Quantum bond vibrations in an acyclic C₁₄H₁₆²⁺ skeleton

In a Su–Schrieffer–Heeger model without Coulomb terms, 12 π electrons in all, each of spin ½, move on 14 carbon atoms, bonded along 1–2–3–4–5–6–7–8–9, 3–13–14, 5–12, 7–10–11. The one-electron matrix h has −t on each of the 13 bonds, and each t is the coordinate of its own untruncated oscillator, with the potential (t − 1)²/κ and the quantum ω. In units of an unstrained bond's hopping, κ = 0.4 and ω = 0.05. Enclose the ground energy E, counted from the free oscillators' zero-point energy.

Bounds are rounded outwards (lower ones down, upper ones up), and both terms of a bond's energy are rounded so as to lower it. The tables' gaps come from the printed numbers.

At t = 1, det(x + h) = (x − 1)²(x + 1)²(x³ + x² − 3x − 1)(x³ − x² − 3x + 1)(x⁴ − 4x² + 1). The occupied Hückel levels are −2.170, −1.932, −1.481, −1.000, −1.000, −0.518, which give −16.202. A Lewis structure that doubles 1–2, 3–4, 5–12, 6–7, 8–9, 10–11, at t = 1.4, gives E ≤ −6·2.4 = −14.4.

At any geometry the electrons' energy is at least −tr|X| − 2μ, with X = h − μ, and tr|X| ≤ tr(A + XA⁻¹X)/2 for every matrix A > 0. That is quadratic in the t's, so H lies above a set of softened harmonic oscillators. For μ = 0 and a diagonal A, each atom adds −A/2. A bond gains −ct², with c the mean of 1/A on its two atoms, and its ground energy is −c/(1 − κc) + (ω/2)(√(1 − κc) − 1).
A = 1.8, as in McClelland's bound, gives E ≥ −14·0.9 − 13(0.7143 + 0.003) = −21.9249. Better, take A = 1.3 on the five atoms with one bond, 1.8 on the six atoms with two bonds and 2.2 on the three atoms with three bonds:
four bonds of type 1–2: c = 155/234, 1 − κc = 86/117, energy −0.9012 − 0.0036
one bond of type 1–3: c = 175/286, 1 − κc = 108/143, energy −0.8102 − 0.0033
eight bonds of type 2–3: c = 50/99, 1 − κc = 79/99, energy −0.633 − 0.0027
So E ≥ −(5·1.3 + 6·1.8 + 3·2.2)/2 − 4·0.9048 − 1·0.8135 − 8·0.6357 = −21.4683.

From above, relaxing the bonds to t = 1 + κp, with p the bond order, moves the levels to −2.66, −2.38, −1.83, −1.34, −1.34, −0.70, at an elastic cost of 2.161. From the unrounded levels, that determinant gives E ≤ −18.351, and mixing in states with one phonon and one electron–hole pair gives E ≤ −18.369 (20 ms). The unrounded levels' HOMO–LUMO gap goes from 0.207 to 0.286. The tables give upper minus lower bound relative to the upper bound's gain over Hückel, here 2.167. The choice A = |X|, with μ at the Fermi level, makes the inequality exact at one geometry. At the relaxed one its diagonal is 1.24, 1.70, 1.91, 1.49, 2.03, 1.49, 1.91, 1.70, 1.24, 1.70, 1.24, 1.03, 1.70, 1.24. The first two rows are worked above, and each later bound is a separate certificate with a full matrix A.
A | E ≥ | gap
a number | −21.9249 | 164%
by number of bonds | −21.4683 | 143%
|X| with every t ≈ 1.25 | no bound: the oscillators are unstable | undefined
|X| at the relaxed geometry | −18.480 | 5.1%
optimized (20 ms) | −18.463 | 4.3%

At the relaxed geometry the comparison potential touches the true one and is convex, so for classical nuclei that geometry is the global minimum (to 10⁻⁶ in energy). The optimized A leaves frequencies of 0.46, 0.50, 0.53, 0.60, 0.61, 0.61, 0.67, 0.68, 0.84, 0.84, 0.86, 0.87, 0.88 times ω. Against the determinant it loses 0.112, 9.3% of that in the potential's minimum and 90.7% in zero-point energy, while the phonon admixture gains 0.018. Uncertified:
bonds | Hückel p | relaxed t | mean t in the lower bound
1–2, 8–9, 10–11, 13–14 | 0.84 | 1.34 | 1.34
2–3, 3–13, 7–8, 7–10 | 0.48 | 1.18 | 1.18
3–4, 6–7 | 0.59 | 1.24 | 1.24
4–5, 5–6 | 0.55 | 1.22 | 1.21
5–12 | 0.55 | 1.21 | 1.23

one change | range of relaxed t | E ≥, relaxed A | E ≥, optimized A | E ≤ | gap
ω = 0.03 | as above | −18.429 | −18.421 | −18.362 | 2.7%
ω = 0.3 | as above | −19.121 | −18.877 | −18.437 | 20%
ω = 0.5 | as above | −19.633 | −19.153 | −18.478 | 30%
ω = 1 | as above | −20.915 | −19.762 | −18.557 | 51%
κ = 0.1 | 1.05 to 1.08 | −16.768 | −16.767 | −16.742 | 4.6%
κ = 0.2 | 1.09 to 1.17 | −17.335 | −17.332 | −17.283 | 4.5%
κ = 0.3 | 1.14 to 1.26 | −17.905 | −17.897 | −17.825 | 4.4%
κ = 1.2 | 1.43 to 2.11 | unstable | −23.094 | −22.749 | 5.3%
κ = 1.5 | 1.46 to 2.42 | unstable | −24.890 | −24.422 | 5.7%